Two-sided bounds for a Dirac particle in the soft-core Coulomb potential

In the continuum in three dimensions (ħ = c = 1, unit mass), the radial Dirac equations are G′ + κG/r = (1 + E − V)F and F′ − κF/r = (1 − E + V)G, with V = −1.2/√(r² + 4). Bound the lowest level above −1 for κ = −3 (3d5/2), κ = 2 (3d3/2) and κ = −4 (4f7/2). Errors are relative to the binding energy 1 − E.

Bounds are rounded outwards (lower ones down, upper ones up). Errors come from the printed numbers.

Eliminating F shows that Q = ∫[(G′ + κG/r)²/(1 + E − V) + (1 − E + V)G²] dr vanishes on an eigenfunction. Its denominator is positive for E > −1, as V ≤ 0. Completing the square with any guess y(r) for −F/G gives Q ≥ ∫(1 + y²)(L − E)G² dr, where L = V + (1 − y² + y′ − 2κy/r)/(1 + y²). So E ≥ inf L. Since Q falls as E rises, any G with Q < 0 at a trial energy under 1 puts a level below it (Talman's minimax). Averages are taken in G². From a simple start, and with coefficients from convex optimization, each step adds the term that does best and can be rounded and proved in interval arithmetic, with near ties going to the shorter formula. A few of the others, picked by rank, are compared with it, using unrounded and uncertified optima. The tables give L at a few radii, the lower bound's error, and the time to round and prove it. Errors are measured from the middle of a validated node count's interval.

Take κ = −3 (3d5/2). As V ≥ −1.2/r, E ≥ √(1 − (1.2/3)²) ≥ 0.9165 (11%).
1. With y = 0.19, L = V + (0.9639 + 1.14/r)/1.0361 ≥ 0.9223, tightest at r ≈ 8.2.
2. Adding r/√(25 + r²) removes 91% of the error. That gain would be 88% as large with r e^(−0.5r) and 44% with r/(5 + r). With y = 0.11 + 0.0843r/√(25 + r²), y′ + 6y/r = 0.66/r + 0.0843(175 + 6r²)/(25 + r²)^(3/2) and L ≥ 0.92484, tightest at r ≈ 5.4 and 12.
3. Adding r/√(4 + r²) removes 70% of the error. That gain would be 83% as large with r e^(−r) and 8.1% with r/(0.25 + r²). The constant drops out. With y = 0.056r/√(25 + r²) + 0.13705r/√(4 + r²), y′ + 6y/r = 0.056(175 + 6r²)/(25 + r²)^(3/2) + 0.2741(14 + 3r²)/(4 + r²)^(3/2) and L ≥ 0.925017, tightest at r ≈ 4.2 and 9.6.
4. Adding r/(4 + r²) removes 91% of the error. That gain would be 76% as large with r e^(−0.5r) and 1.1% with r/(0.5 + r). With y = 0.01r/√(25 + r²) + 0.1872r/√(4 + r²) − 0.082r/(4 + r²), y′ + 6y/r = 0.01(175 + 6r²)/(25 + r²)^(3/2) + 0.3744(14 + 3r²)/(4 + r²)^(3/2) − 0.082(28 + 5r²)/(4 + r²)² and L ≥ 0.9250858, tightest at r ≈ 5.5 and 13.
A node count gives 0.925092752 < E < 0.925092753.
step | L(3) | L(5.9) | L(8.9) | L(13) | L(20) | error | time
1 | 0.9643 | 0.9242 | 0.9224 | 0.9237 | 0.9256 | 3.7% | 30 ms
2 | 0.93130 | 0.92486 | 0.92489 | 0.92486 | 0.92507 | 0.34% | 0.1 s
3 | 0.925545 | 0.925084 | 0.925022 | 0.925110 | 0.925540 | 0.10% | 0.2 s
4 | 0.925285 | 0.9250867 | 0.9250891 | 0.9250859 | 0.9250903 | 0.0093% | 0.2 s
G = r³ e^(−0.37r) has ⟨V⟩ ≈ −0.14114611 and ⟨0.37²/(1.925153 − V)⟩ ≈ 0.06629882, whose sum is below −0.074847, so E ≤ 0.925153 (0.080%). G = r³ e^(−0.385√(r² + 4)) has ⟨V⟩ ≈ −0.1421525244 and ⟨(0.385r/√(4 + r²))²/(1.9250931 − V)⟩ ≈ 0.0672455350, whose sum is below −0.0749069, so E ≤ 0.9250931 (0.00046%). The Schrödinger equation gives about 0.92698, rest mass included, which these bounds exclude even without the node count.

Take κ = 2 (3d3/2).
1. With y = −1.98/r + 0.14, y′ − 4y/r = 9.9/r² − 0.56/r and L ≥ 0.9147, tightest at r ≈ 7.1.
2. Adding 1/(2 + r) removes 99% of the error. That gain would be 99% as large with r/(1 + r). With y = −1.863/r + 0.2019 − 0.8023/(2 + r), y′ − 4y/r = 9.315/r² − 0.8076/r + 0.8023(8 + 5r)/(r(2 + r)²) and L ≥ 0.921648, tightest at r ≈ 7.6.
3. Adding r e^(−r) removes 82% of the error. That gain would be 94% as large with r/√(100 + r²). With y = −1.886/r + 0.20186 − 0.7736/(2 + r) + 0.0118r e^(−r), y′ − 4y/r = 9.43/r² − 0.80744/r + 0.7736(8 + 5r)/(r(2 + r)²) − 0.0118(3 + r)e^(−r) and L ≥ 0.9216913, tightest at r ≈ 4.6 and 9.5.
A node count gives 0.92170103 < E < 0.92170104.
step | L(3) | L(5.4) | L(8.3) | L(12) | L(20) | error | time
1 | 0.9604 | 0.9182 | 0.9157 | 0.9222 | 0.9337 | 8.9% | 70 ms
2 | 0.921736 | 0.921708 | 0.921652 | 0.921714 | 0.921804 | 0.068% | 0.3 s
3 | 0.9217145 | 0.9216950 | 0.9216934 | 0.9216995 | 0.9217466 | 0.012% | 0.4 s
G = r³ e^(−0.39r) has ⟨V⟩ ≈ −0.14808461 and ⟨(5/r − 0.39)²/(1.92173 − V)⟩ ≈ 0.06981433, whose sum is below −0.07827, so E ≤ 0.92173 (0.037%). G = r^3.11 e^(−0.407r) has ⟨V⟩ ≈ −0.149107004 and ⟨(5.11/r − 0.407)²/(1.9217076 − V)⟩ ≈ 0.070814526, whose sum is below −0.0782924, so E ≤ 0.9217076 (0.0084%).

Take κ = −4 (4f7/2). As V ≥ −1.2/r, E ≥ √(1 − (1.2/4)²) ≥ 0.9539 (3.6%).
1. With y = 0.148, L = V + (0.978096 + 1.184/r)/1.021904 ≥ 0.95502, tightest at r ≈ 13.
2. Adding r/√(25 + r²) removes 95% of the error. That gain would be 92% as large with e^(−0.2r). With y = 0.095 + 0.0547r/√(25 + r²), y′ + 8y/r = 0.76/r + 0.0547(225 + 8r²)/(25 + r²)^(3/2) and L ≥ 0.955484, tightest at r ≈ 16.
3. Adding r e^(−0.1r) removes 33% of the error. That gain would be 79% as large with r/√(2500 + r²). With y = 0.0967 + 0.05357r/√(25 + r²) − 0.000172r e^(−0.1r), y′ + 8y/r = 0.7736/r + 0.05357(225 + 8r²)/(25 + r²)^(3/2) + 0.0000172(r − 90)e^(−0.1r) and L ≥ 0.955492, tightest at r ≈ 8.5 and 19.
A node count gives 0.955508087 < E < 0.955508088.
step | L(6) | L(10) | L(15) | L(20) | L(30) | error | time
1 | 0.96050 | 0.95532 | 0.95507 | 0.95536 | 0.95584 | 1.1% | 30 ms
2 | 0.955552 | 0.955504 | 0.955485 | 0.955500 | 0.955583 | 0.054% | 0.1 s
3 | 0.955650 | 0.955496 | 0.955493 | 0.955493 | 0.955493 | 0.036% | 0.3 s
G = r⁴ e^(−0.3r) has ⟨V⟩ ≈ −0.088530085 and ⟨0.3²/(1.9555109 − V)⟩ ≈ 0.044040906, whose sum is below −0.0444891, so E ≤ 0.9555109 (0.0063%). G = r⁴ e^(−0.3√(r² + 2.25)) has ⟨V⟩ ≈ −0.0879409497 and ⟨(0.3r/√(2.25 + r²))²/(1.9555086 − V)⟩ ≈ 0.0434494606, whose sum is below −0.0444914, so E ≤ 0.9555086 (0.0012%).

Without the node counts, the best bounds above put E(2) − E(−3) between −0.003402 and −0.003378, which fixes the sign of this spin–orbit splitting, and E(−4) − E(2) between 0.033784 and 0.033818.